Hydrogen in a 120° wedge of a ball: hypervirial bounds

In atomic units, H = −½∇² − 1/r acts in the 3D continuum region r < 3, 0 < φ < 2π/3, with ψ = 0 at r = 3 and ψ = 0 on the flat part of the boundary. The wave function is regular at r = 0. Use moments of the density to locate E, the lowest level with the angular factor (sin θ)^(3/2) sin(3φ/2), and its force on the wall at r = R = 3, meaning −∂E/∂R at fixed potential. Levels are counted within that sector.

Bounds, including intermediate ones, are rounded outwards (lower ones down, upper ones up), and the e at which the search starts is rounded down. Gaps come from the printed numbers.

With r = 3x and e = 18E, u = r × (radial function) obeys −u″ + Qu = eu, where Q = (15/4)/x² − 6/x. Let ∫u² dx = 1 and w = u′(1)². For g(0) = 0, the commutator with g∂ + ∂g gives ⟨Dg⟩ = g(1)w, where Dg = ½g‴ + 2(e − Q)g′ − Q′g. So
  g = x: w = 2e + 6⟨1/x⟩
  g = x²: w = 4e⟨x⟩ − (15/2)⟨1/x⟩ + 18
  g = x³: w = 6e⟨x²⟩ − 12 + 30⟨x⟩
  g = x⁴: w = 8e⟨x³⟩ − (21/2)⟨x⟩ + 42⟨x²⟩
  g = x⁵: w = 10e⟨x⁴⟩ + 54⟨x³⟩
  g = x⁶: w = 12e⟨x⁵⟩ + (45/2)⟨x³⟩ + 66⟨x⁴⟩
  g = x⁷: w = 14e⟨x⁶⟩ + 60⟨x⁴⟩ + 78⟨x⁵⟩
  g = x⁸: w = 16e⟨x⁷⟩ + (231/2)⟨x⁵⟩ + 90⟨x⁶⟩
If Dg > 0 inside and g(1) ≤ 0, the two sides have opposite signs, so no level has that e. Dg is linear in e, so checking two energies excludes all between. The windows below are placed knowing the levels, from local-energy bounds.

Removing the wall at r = 3 lowers every level, to the Coulomb level n = 3/2 + 1 = 5/2, so E ≥ −1²/(2·2.5²) = −0.08000. The search therefore starts at e = −2.

g = x − 3x² + 2x³ has g(1) = 0 and
  x·Dg = e(2x − 12x² + 12x³) + 57/2 − 78x + 60x².
At e = −2 that is 57/2 − 82x + 84x² − 24x³, whose coefficients of x^j(1 − x)^(3 − j) are 57/2, 7/2, 11/2, 13/2.
At e = 6 that is 57/2 − 66x − 12x² + 72x³, which stays above 0.11 on 0 < x < 1, coming closest near x = 0.61.
This excludes −2 ≤ e ≤ 6.

g = 2x + x² − 12x³ + 9x⁴ has g(1) = 0 and
  x·Dg = e(4x + 4x² − 72x³ + 72x⁴) + 9/2 + 162x − (909/2)x² + 378x³.
At e = 6 that is 9/2 + 186x − (861/2)x² − 54x³ + 432x⁴, which stays above 4.4 on 0 < x < 1, coming closest near x = 0.
At e = 8 that is 9/2 + 194x − (845/2)x² − 198x³ + 576x⁴, which stays above 0.25 on 0 < x < 1, coming closest near x = 0.63.
This excludes 6 ≤ e ≤ 8.

g = x − 4x² + 26x³ − 65x⁴ + 61x⁵ − 19x⁶ has g(1) = 0 and
  x·Dg = e(2x − 16x² + 156x³ − 520x⁴ + 610x⁵ − 228x⁶) + 36 − 384x + (2925/2)x² − 2730x³ + (5733/2)x⁴ − 1254x⁵.
At e = 8 that is 36 − 368x + (2669/2)x² − 1482x³ − (2587/2)x⁴ + 3626x⁵ − 1824x⁶, which stays above 2.2 on 0 < x < 1, coming closest near x = 0.25.
At e = 11 that is 36 − 362x + (2573/2)x² − 1014x³ − (5707/2)x⁴ + 5456x⁵ − 2508x⁶, which stays above 0.15 on 0 < x < 1, coming closest near x = 0.63.
This excludes 8 ≤ e ≤ 11.

g = x − 9x² + 118x³ − 822x⁴ + 2395x⁵ − 3293x⁶ + 2146x⁷ − 536x⁸ has g(1) = 0 and
  x·Dg = e(2x − 36x² + 708x³ − 6576x⁴ + 23950x⁵ − 39516x⁶ + 30044x⁷ − 8576x⁸) + 147/2 − 1578x + 12171x² − 34524x³ + (110475/2)x⁴ − 88578x⁵ + 105480x⁶ − 48240x⁷.
At e = 26 that is 147/2 − 1526x + 11235x² − 16116x³ − (231477/2)x⁴ + 534122x⁵ − 921936x⁶ + 732904x⁷ − 222976x⁸, which stays above 1 on 0 < x < 1, coming closest near x = 0.73.
At e = 35 that is 147/2 − 1508x + 10911x² − 9744x³ − (349845/2)x⁴ + 749672x⁵ − 1277580x⁶ + 1003300x⁷ − 300160x⁸, which stays above 4.2 on 0 < x < 1, coming closest near x = 0.80.
This excludes 26 ≤ e ≤ 35.

Local-energy bounds show that the lowest level is the only one between e = 11 and 26, with the next Δ ≈ 41.9 higher. For each degree of g, linear programs extend chains of excluded windows inwards from those two values until the steps become small, each aimed part of the way to the known level and checked exactly. On what is left, any g with g(1) = 1 puts w between the extremes of Dg.
degree | new windows | e ≥ | e ≤ | gap/Δ | w ≥ | w ≤ | seconds
4 | 0 | 11 | 26 | 0.36 | 32 | 65 | 0.06
6 | 2 | 12 | 26 | 0.33 | 35 | 64 | 0.1
8 | 13 | 15.3 | 16.5 | 0.029 | 41.5 | 43.8 | 0.3
10 | 13 | 15.769 | 15.833 | 0.0015 | 42.36 | 42.50 | 0.4
12 | 16 | 15.8024 | 15.8052 | 6.7e-5 | 42.4342 | 42.4399 | 0.7
The best of these give 0.87791 ≤ E ≤ 0.87807, and the force w/(2R³) = w/54 lies between 0.78581 and 0.78593.

The eigenfunction has e ≈ 15.80, ⟨1/x⟩ ≈ 1.805, ⟨x⟩ ≈ 0.6007 and ⟨x²⟩ ≈ 0.3840 (uncertified), so the first relation reads w ≈ 31.60 + 10.83 ≈ 42.4.